# Decoupling the two spins with squares of Cholesky vectors: 6 electrons in 4 orbitals of [O=CHO···H···H]⁻ with H1 0.98 Å from O2 and 2.07 Å from H6

The reacting complex [O=CHO···H···H]⁻, with H1 0.98 Å from O2 and 2.07 Å from H6, in a straight line. We keep 6 electrons in 4 localized RHF/6-31G orbitals, and freeze the other 20. Filled in the mean field: 1 = sp(O2), 2 = s(H6), 3 = σ(H1–O2). Empty: 4 = σ*(H1–O2). The exchange integrals (pq|pq) listed below are rounded up, to keep the repulsion positive.

H = Σ h_pq E_pq + ½ Σ (pq|rs) (E_pq E_rs − δ_qr E_ps), where E_pq = a†_p↑ a_q↑ + a†_p↓ a_q↓. It is defined by these rounded integrals, in millihartree, with h_pq = h_qp and (pq|rs) = (qp|rs) = (rs|pq). Any others are zero.
h11 = −2989, h22 = −1321, h33 = −3327, h44 = −1917, h12 = −6, h13 = −266, h14 = 69, h23 = 18, h24 = −185, h34 = 331
(11|11) = 884, (11|22) = 175, (11|33) = 606, (11|44) = 482, (22|22) = 506, (22|33) = 227, (22|44) = 291, (33|33) = 865, (33|44) = 674, (44|44) = 638
(12|12) = 2, (13|13) = 37, (14|14) = 29, (23|23) = 5, (24|24) = 42, (34|34) = 162
(11|12) = 12, (11|13) = 34, (11|14) = 15, (11|23) = −23, (11|24) = 57, (11|34) = −157, (22|12) = −6, (22|13) = −1, (22|14) = −13, (22|23) = 3, (22|24) = −66, (22|34) = 35, (33|12) = −2, (33|13) = 24, (33|14) = −40, (33|23) = −18, (33|24) = 83, (33|34) = −106, (44|12) = −4, (44|13) = 7, (44|14) = −37, (44|23) = 2, (44|24) = 68, (44|34) = 7
(12|13) = −3, (12|14) = 5, (12|23) = −1, (12|34) = −5, (13|14) = −23, (13|23) = −2, (13|34) = −20, (14|23) = −2, (14|24) = −5, (14|34) = −11, (23|24) = 3, (23|34) = 25, (24|34) = 1

Proved bounds are rounded outwards, and the gaps between them come from the printed numbers. Means, estimates and other approximate numbers below are rounded one at a time, so a list of them can miss its exact total in the last digit, and one that shows as zero may just be small. The bounds and gains that are used to compare choices come from unrounded coefficients, so a proof with rounded ones can differ from them. Choices that are combined are tuned again together, so their gains do not simply add.

The aim is to bound the lowest energy E of 6 electrons from below. Every level has a state with three electrons of each spin. One spin then has 4 states, against 16 for both together. So the plan is to pay for the repulsion between opposite spins with squares, and to solve what is left for each spin exactly.

## A trial state

H is small enough to diagonalize numerically, so we use the ground state and its energy to choose a short trial state, allowing up to seven configurations and 26 determinants in all. For an upper bound, mix these configurations, where |↑2↓2⟩ means a†_1↑ a†_2↑ a†_2↓ a†_3↓ a†_4↑ a†_4↓ acting on the vacuum, and so on:
φ1 = |2220⟩
φ2 = |2202⟩
φ3 = |2022⟩
φ4 = |↑2↓2⟩ − |↓2↑2⟩
The determinant |2220⟩ has the energy −2·2989 − 2·1321 − 2·3327 + 884 + 506 + 865 + 4·175 + 4·606 + 4·227 − 2·2 − 2·37 − 2·5 = −9075. By the Slater–Condon rules, the lower triangle of ⟨φi|H + 9075|φj⟩ is
φ1: 0
φ2: 162, 2295
φ3: 42, 5, 1588
φ4: 22, −416, 2, 4136
Take ψ = 100 φ1 − 7 φ2 − 3 φ3 − φ4. Then ⟨ψ|H + 9075|ψ⟩ = −131119 and ⟨ψ|ψ⟩ = 10060, so E ≤ −9075 − 131119/10060 ≤ −9088.0.

## The repulsion between the spins

For one spin, let δn1 be the occupation of orbital 1 less its value in φ1, let T12 = a†_1 a_2 + a†_2 a_1, and so on, and let X_pq be δn_p for p = q and T_pq for p < q. Then
H = −4271 + H↑ + H↓ + C, with C = Σ (pq|rs) X_pq↑ X_rs↓.
Here H↑ has all the terms that act only on up electrons, along with the mean field of the down electrons in φ1, and likewise H↓. Eliminate δn4, since the δn add up to zero, and factorize C by Cholesky's method, each time taking the largest remaining diagonal element among the T that excite φ1. With the vectors rounded, and their weights lowered to keep the rest positive,
C = 159 L1↑ L1↓ + 41 L2↑ L2↓ + 27 L3↑ L3↓ + C′
L1 = T34 − 1.01 δn1 + 0.17 δn2 − 0.7 δn3 − 0.03 T12 − 0.12 T13 − 0.07 T14 + 0.15 T23 + 0.01 T24
L2 = T24 − 0.22 δn1 − 3.2 δn2 + 0.38 δn3 − 0.12 T14 + 0.07 T23 − 0.01 T34
L3 = T14 + 1.44 δn1 + 0.37 δn2 − 0.32 δn3 + 0.17 T12 − 0.88 T13
Exact elimination shows that the matrix of C′ is positive too, so C′ is a sum of more such terms.

## The plain squares

The square (L↑ + L↓)² shows that L↑ L↓ ≥ −½ L↑² − ½ L↓². Using this for every term cancels the repulsion within each spin too, and leaves each spin the one-electron operator
F = −2518.5 − 135 δn1 + 217.5 δn2 − 465.5 δn3 + 541.5 δn4 + 2.5 T12 − 175 T13 + 14 T14 − 49.5 T23 − 53 T24 − 65.5 T34
Its lowest eigenvalue, rounded down and checked in exact arithmetic, gives Onsager's bound, E ≥ −4271 − 2·2531 = −9333, which is about 245.0 below the upper bound. In φ1, each T_ia from a filled to an empty orbital has ⟨T_ia²⟩ = 1, so these squares have the mean Σ (ia|ia) = 29 + 42 + 162 = 233.

## Squares that nearly vanish

Let A be the anti-Hermitian partner of L, with a†_i a_a − a†_a a_i in place of each such T_ia, and no other terms. Then L + A annihilates φ1. For any w > 0 and any y,
w |L↑ + y A↑ + L↓/4w|² = ½ L↑ L↓ + w |L↑ + y A↑|² + L↓²/16w,
where |B|² = B†B, and the same square with the spins exchanged pays for the other half. The plain square has w = ¼ and y = 0. With y near 1, a larger w lowers φ1 less, but lowers the state that L excites more. Suppose that L has the weight K, and that the state excited by its first T lies Δ above φ1 in F. If nothing else mattered, the best values would be w = √(Δ² + K²)/4K and y = Δ/√(Δ² + K²), and would raise the bound by K + Δ − √(Δ² + K²).

That estimate takes each vector alone, and ignores all other states and terms. The last column is what each really adds to those above it, with every w and y tuned (computed, not proved).

| vector | K | Δ | estimated w | estimated gain | computed gain |
| --- | --- | --- | --- | --- | --- |
| L1 | 159 | 1007 | 1.6 | 146.5 | 133.8 |
| L2 | 41 | 324 | 2.0 | 38.4 | 58.7 |
| L3 | 27 | 676.5 | 6.3 | 26.5 | 28.7 |

Treat L1, L2 and L3, and keep the plain squares for the rest. Each spin is then left with the matrix F − Σ K (w |L + y A|² + L²/16w − ½ L²). Rounding can spoil the best w and y, so for a proof we tune them three times, with different safety margins, and keep the best rounded set.
Tuning gives (w, y) = (1.08, 0.99) for L1, (w, y) = (0.59, 1.13) for L2 and (w, y) = (1.06, 1.05) for L3. With one spin's occupations written in a row, the diagonal elements of its matrix are then about
1110: −2420, 1101: −2191, 1011: −2379, 0111: −2108
Its lowest eigenvector has a weight of about 0.99 on the mean field, and its lowest eigenvalue is at least −2420.6. So E ≥ −4271 − 2·2420.6 = −9112.2.

The lower bound is at most 24.2 below the upper bound. Evaluating each nonnegative part in ψ shows where that slack lies.

| part | slack |
| --- | --- |
| the squares for L1 | 4.1 |
| the squares for L2 | 8.3 |
| the squares for L3 | 3.7 |
| the plain squares for the rest of C | 5.1 |
| each spin's matrix, above its lowest eigenvalue | 2.9 |
| rounding of the total and of the rows above | 0.1 |

We also tried measuring each X in the squares from a new centre, found by a numerical search. A proof with the new centres raises the bound by only about 2.0, so keep the simpler one.

## Result

So −9112.2 ≤ E ≤ −9088.0 is proved for this Hamiltonian. The window is 24.2 millihartree wide, against the 13 by which the upper bound lies below the mean-field determinant. Diagonalizing in floating point gives E ≈ −9088.7, which isn't part of the proof.

# The same method for 6 electrons in 4 orbitals of [O=CHO···H···H]⁻ with H1 1.20 Å from O2 and 1.01 Å from H6

The reacting complex [O=CHO···H···H]⁻, with H1 1.20 Å from O2 and 1.01 Å from H6, in a straight line. We keep 6 electrons in 4 localized RHF/6-31G orbitals, and freeze the other 20. Filled in the mean field: 1 = sp(O2), 2 = σ(H1–H6), 3 = σ(H1–O2). Empty: 4 = σ*(O2–H1–H6). The exchange integrals (pq|pq) listed below are rounded up, to keep the repulsion positive.

H = Σ h_pq E_pq + ½ Σ (pq|rs) (E_pq E_rs − δ_qr E_ps), where E_pq = a†_p↑ a_q↑ + a†_p↓ a_q↓. It is defined by these rounded integrals, in millihartree, with h_pq = h_qp and (pq|rs) = (qp|rs) = (rs|pq). Any others are zero.
h11 = −3078, h22 = −1884, h33 = −3244, h44 = −1783, h12 = −21, h13 = −294, h14 = −83, h23 = −173, h24 = 293, h34 = −281
(11|11) = 878, (11|22) = 240, (11|33) = 621, (11|44) = 395, (22|22) = 568, (22|33) = 332, (22|44) = 514, (33|33) = 838, (33|44) = 552, (44|44) = 637
(12|12) = 3, (13|13) = 43, (14|14) = 18, (23|23) = 15, (24|24) = 120, (34|34) = 113
(11|12) = 20, (11|13) = 16, (11|23) = −10, (11|24) = −70, (11|34) = 144, (22|12) = −16, (22|13) = 8, (22|14) = 15, (22|23) = 12, (22|24) = 43, (22|34) = −74, (33|13) = 44, (33|14) = 33, (33|23) = 13, (33|24) = −113, (33|34) = 132, (44|12) = −14, (44|13) = 20, (44|14) = 29, (44|23) = 37, (44|24) = −70, (44|34) = −43
(12|13) = −4, (12|14) = −5, (12|23) = −2, (12|34) = 8, (13|14) = 24, (13|23) = 1, (13|24) = −3, (13|34) = 12, (14|23) = 4, (14|24) = −10, (23|24) = −32, (23|34) = −25, (24|34) = 5

The aim is to bound the lowest energy E of 6 electrons from below. Every level has a state with three electrons of each spin. One spin then has 4 states, against 16 for both together.

## A trial state

H is small enough to diagonalize numerically, so we use the ground state and its energy to choose a short trial state, allowing up to seven configurations and 26 determinants in all. For an upper bound, mix these configurations, where |2220⟩ means a†_1↑ a†_1↓ a†_2↑ a†_2↓ a†_3↑ a†_3↓ acting on the vacuum, and so on:
φ1 = |2220⟩
φ2 = |2022⟩
φ3 = |2202⟩
The determinant |2220⟩ has the energy −2·3078 − 2·1884 − 2·3244 + 878 + 568 + 838 + 4·240 + 4·621 + 4·332 − 2·3 − 2·43 − 2·15 = −9478. By the Slater–Condon rules, the lower triangle of ⟨φi|H + 9478|φj⟩ is
φ1: 0
φ2: 120, 1545
φ3: 113, 15, 2385
Take ψ = 50 φ1 − 4 φ2 − 2 φ3. Then ⟨ψ|H + 9478|ψ⟩ = −36100 and ⟨ψ|ψ⟩ = 2520, so E ≤ −9478 − 36100/2520 ≤ −9492.3.

## The repulsion between the spins

For one spin, let δn1 be the occupation of orbital 1 less its value in φ1, let T12 = a†_1 a_2 + a†_2 a_1, and so on, and let X_pq be δn_p for p = q and T_pq for p < q. Then
H = −4670 + H↑ + H↓ + C, with C = Σ (pq|rs) X_pq↑ X_rs↓.
Eliminate δn4, since the δn add up to zero, and factorize C by Cholesky's method, each time taking the largest remaining diagonal element among the T that excite φ1. With the vectors rounded, and their weights lowered to keep the rest positive,
C = 118 L1↑ L1↓ + 111 L2↑ L2↓ + 17 L3↑ L3↓ + C′
L1 = T24 + 0.94 δn2 − 0.36 δn3 − 0.03 T13 − 0.08 T14 − 0.27 T23 + 0.04 T34
L2 = T34 + 1.66 δn1 − 0.31 δn2 + 1.57 δn3 + 0.07 T12 + 0.11 T13 − 0.21 T23
L3 = T14 − 1.68 δn1 − 0.3 δn2 + 0.03 δn3 − 0.29 T12 + 1.38 T13 + 0.08 T23 − 0.03 T24 + 0.02 T34
Exact elimination shows that the matrix of C′ is positive too, so C′ is a sum of more such terms.

## The plain squares

The square (L↑ + L↓)² shows that L↑ L↓ ≥ −½ L↑² − ½ L↓². Using this for every term cancels the repulsion within each spin too, and leaves each spin the one-electron operator
F = −2529.5 − 71 δn1 + 43 δn2 − 166.5 δn3 + 695 δn4 − 10.5 T12 − 187 T13 − 7.5 T14 − 156 T23 + 41.5 T24 + 82.5 T34
Its lowest eigenvalue, rounded down and checked in exact arithmetic, gives Onsager's bound, E ≥ −4670 − 2·2539.3 = −9748.6, which is about 256.3 below the upper bound. In φ1, each T_ia from a filled to an empty orbital has ⟨T_ia²⟩ = 1, so these squares have the mean Σ (ia|ia) = 18 + 120 + 113 = 251.

## Squares that nearly vanish

The last column is what each really adds to those above it, with every w and y tuned (computed, not proved).

| vector | K | Δ | estimated w | estimated gain | computed gain |
| --- | --- | --- | --- | --- | --- |
| L1 | 118 | 652 | 1.4 | 107.4 | 95.9 |
| L2 | 111 | 861.5 | 2.0 | 103.9 | 117.8 |
| L3 | 17 | 766 | 11.3 | 16.8 | 16.4 |

Treat L1, L2 and L3, and keep the plain squares for the rest.
Tuning gives (w, y) = (0.87, 0.99) for L1, (w, y) = (0.86, 1.01) for L2 and (w, y) = (0.96, 1.04) for L3. With one spin's occupations written in a row, the diagonal elements of its matrix are then about
1110: −2424, 1101: −2156, 1011: −2292, 0111: −2002
Its lowest eigenvector has a weight of about 1.00 on the mean field, and its lowest eigenvalue is at least −2424.3. So E ≥ −4670 − 2·2424.3 = −9518.6.

The lower bound is at most 26.3 below the upper bound.

| part | slack |
| --- | --- |
| the squares for L1 | 5.7 |
| the squares for L2 | 10.0 |
| the squares for L3 | 2.4 |
| the plain squares for the rest of C | 4.6 |
| each spin's matrix, above its lowest eigenvalue | 3.6 |

We also tried measuring each X in the squares from a new centre, found by a numerical search. A proof with the new centres raises the bound by only about 1.0, so keep the simpler one.

## Result

So −9518.6 ≤ E ≤ −9492.3 is proved for this Hamiltonian. The window is 26.3 millihartree wide, against the 14.3 by which the upper bound lies below the mean-field determinant. Diagonalizing in floating point gives E ≈ −9493.0, which isn't part of the proof.

# The same method for one H–H σ bond and two lone pairs of [O=CHO···H···H]⁻ with H1 1.67 Å from O2 and 0.82 Å from H6

The reacting complex [O=CHO···H···H]⁻, with H1 1.67 Å from O2 and 0.82 Å from H6, in a straight line. We keep 6 electrons in 4 localized RHF/6-31G orbitals, and freeze the other 20. Filled in the mean field: 1 = sp(O2), 2 = σ(H1–H6), 3 = p(O2). Empty: 4 = σ*(H1–H6). The exchange integrals (pq|pq) listed below are rounded up, to keep the repulsion positive.

H = Σ h_pq E_pq + ½ Σ (pq|rs) (E_pq E_rs − δ_qr E_ps), where E_pq = a†_p↑ a_q↑ + a†_p↓ a_q↓. It is defined by these rounded integrals, in millihartree, with h_pq = h_qp and (pq|rs) = (qp|rs) = (rs|pq). Any others are zero.
h11 = −3286, h22 = −1962, h33 = −2732, h44 = −1479, h12 = −85, h13 = −62, h14 = 166, h23 = −74, h24 = −237, h34 = 152
(11|11) = 845, (11|22) = 258, (11|33) = 698, (11|44) = 332, (22|22) = 622, (22|33) = 253, (22|44) = 598, (33|33) = 721, (33|44) = 323, (44|44) = 638
(12|12) = 3, (13|13) = 116, (14|14) = 21, (23|23) = 6, (24|24) = 158, (34|34) = 32
(11|12) = 12, (11|13) = −2, (11|14) = −85, (11|23) = 1, (11|24) = 64, (11|34) = −81, (22|12) = −11, (22|13) = 37, (22|14) = 25, (22|23) = 7, (22|24) = −11, (22|34) = 53, (33|12) = 12, (33|13) = −8, (33|14) = −57, (33|23) = −1, (33|24) = 63, (33|34) = −87, (44|12) = −3, (44|13) = 50, (44|14) = 17, (44|23) = 15, (44|24) = 42, (44|34) = 48
(12|13) = −1, (12|14) = −1, (12|23) = 3, (12|24) = 16, (12|34) = −1, (13|14) = −16, (13|23) = 9, (13|24) = 15, (13|34) = 3, (14|23) = 1, (14|24) = −6, (14|34) = 19, (23|24) = 23, (23|34) = 6, (24|34) = 3

The aim is to bound the lowest energy E of 6 electrons from below. Every level has a state with three electrons of each spin. One spin then has 4 states, against 16 for both together.

## A trial state

H is small enough to diagonalize numerically, so we use the ground state and its energy to choose a short trial state, allowing up to seven configurations and 26 determinants in all. For an upper bound, mix these configurations, where |2220⟩ means a†_1↑ a†_1↓ a†_2↑ a†_2↓ a†_3↑ a†_3↓ acting on the vacuum, and so on:
φ1 = |2220⟩
φ2 = |2022⟩
φ3 = |2202⟩
The determinant |2220⟩ has the energy −2·3286 − 2·1962 − 2·2732 + 845 + 622 + 721 + 4·258 + 4·698 + 4·253 − 2·3 − 2·116 − 2·6 = −9186. By the Slater–Condon rules, the lower triangle of ⟨φi|H + 9186|φj⟩ is
φ1: 0
φ2: 158, 1470
φ3: 32, 6, 2225
Take ψ = 50 φ1 − 5 φ2 − φ3. Then ⟨ψ|H + 9186|ψ⟩ = −43165 and ⟨ψ|ψ⟩ = 2526, so E ≤ −9186 − 43165/2526 ≤ −9203.0.

## The repulsion between the spins

For one spin, let δn1 be the occupation of orbital 1 less its value in φ1, let T12 = a†_1 a_2 + a†_2 a_1, and so on, and let X_pq be δn_p for p = q and T_pq for p < q. Then
H = −4606 + H↑ + H↓ + C, with C = Σ (pq|rs) X_pq↑ X_rs↓.
Eliminate δn4, since the δn add up to zero, and factorize C by Cholesky's method, each time taking the largest remaining diagonal element among the T that excite φ1. With the vectors rounded, and their weights lowered to keep the rest positive,
C = 154 L1↑ L1↓ + 31 L2↑ L2↓ + 9 L3↑ L3↓ + C′
L1 = T24 + 0.14 δn1 − 0.34 δn2 + 0.13 δn3 + 0.1 T12 + 0.09 T13 − 0.04 T14 + 0.15 T23 + 0.02 T34
L2 = T34 − 4.05 δn1 + 0.19 δn2 − 4.24 δn3 − 0.04 T12 + 0.09 T13 + 0.6 T14 + 0.17 T23
L3 = T14 − 2.69 δn1 + 0.25 δn2 + 0.59 δn3 + 0.04 T12 − 1.78 T13 − 0.13 T23 + 0.02 T24 + 0.05 T34
Exact elimination shows that the matrix of C′ is positive too, so C′ is a sum of more such terms.

## The plain squares

The square (L↑ + L↓)² shows that L↑ L↓ ≥ −½ L↑² − ½ L↓². Using this for every term cancels the repulsion within each spin too, and leaves each spin the one-electron operator
F = −2395.5 − 176.5 δn1 − 90.5 δn2 + 174.5 δn3 + 602.5 δn4 − 61 T12 − 14 T13 − 43.5 T14 − 64 T23 − 23 T24 − 62 T34
Its lowest eigenvalue, rounded down and checked in exact arithmetic, gives Onsager's bound, E ≥ −4606 − 2·2406.7 = −9419.4, which is about 216.4 below the upper bound. In φ1, each T_ia from a filled to an empty orbital has ⟨T_ia²⟩ = 1, so these squares have the mean Σ (ia|ia) = 21 + 158 + 32 = 211.

## Squares that nearly vanish

The last column is what each really adds to those above it, with every w and y tuned (computed, not proved).

| vector | K | Δ | estimated w | estimated gain | computed gain |
| --- | --- | --- | --- | --- | --- |
| L1 | 154 | 693 | 1.2 | 137.1 | 120.9 |
| L2 | 31 | 428 | 3.5 | 29.9 | 68.3 |
| L3 | 9 | 779 | 21.6 | 8.9 | 8.8 |

Treat L1, L2 and L3, and keep the plain squares for the rest.
Tuning gives (w, y) = (0.98, 0.97) for L1, (w, y) = (0.66, 1.08) for L2 and (w, y) = (0.98, 1.07) for L3. With one spin's occupations written in a row, the diagonal elements of its matrix are then about
1110: −2308, 1101: −2207, 1011: −2234, 0111: −1862
Its lowest eigenvector has a weight of about 1.00 on the mean field, and its lowest eigenvalue is at least −2307.8. So E ≥ −4606 − 2·2307.8 = −9221.6.

The lower bound is at most 18.6 below the upper bound.

| part | slack |
| --- | --- |
| the squares for L1 | 1.7 |
| the squares for L2 | 7.7 |
| the squares for L3 | 1.3 |
| the plain squares for the rest of C | 5.7 |
| each spin's matrix, above its lowest eigenvalue | 2.1 |
| rounding of the total and of the rows above | 0.1 |

We also tried measuring each X in the squares from a new centre, found by a numerical search. A proof with the new centres raises the bound by only about 1.0, so keep the simpler one.

## Result

So −9221.6 ≤ E ≤ −9203.0 is proved for this Hamiltonian. The window is 18.6 millihartree wide, against the 17 by which the upper bound lies below the mean-field determinant. Diagonalizing in floating point gives E ≈ −9203.9, which isn't part of the proof.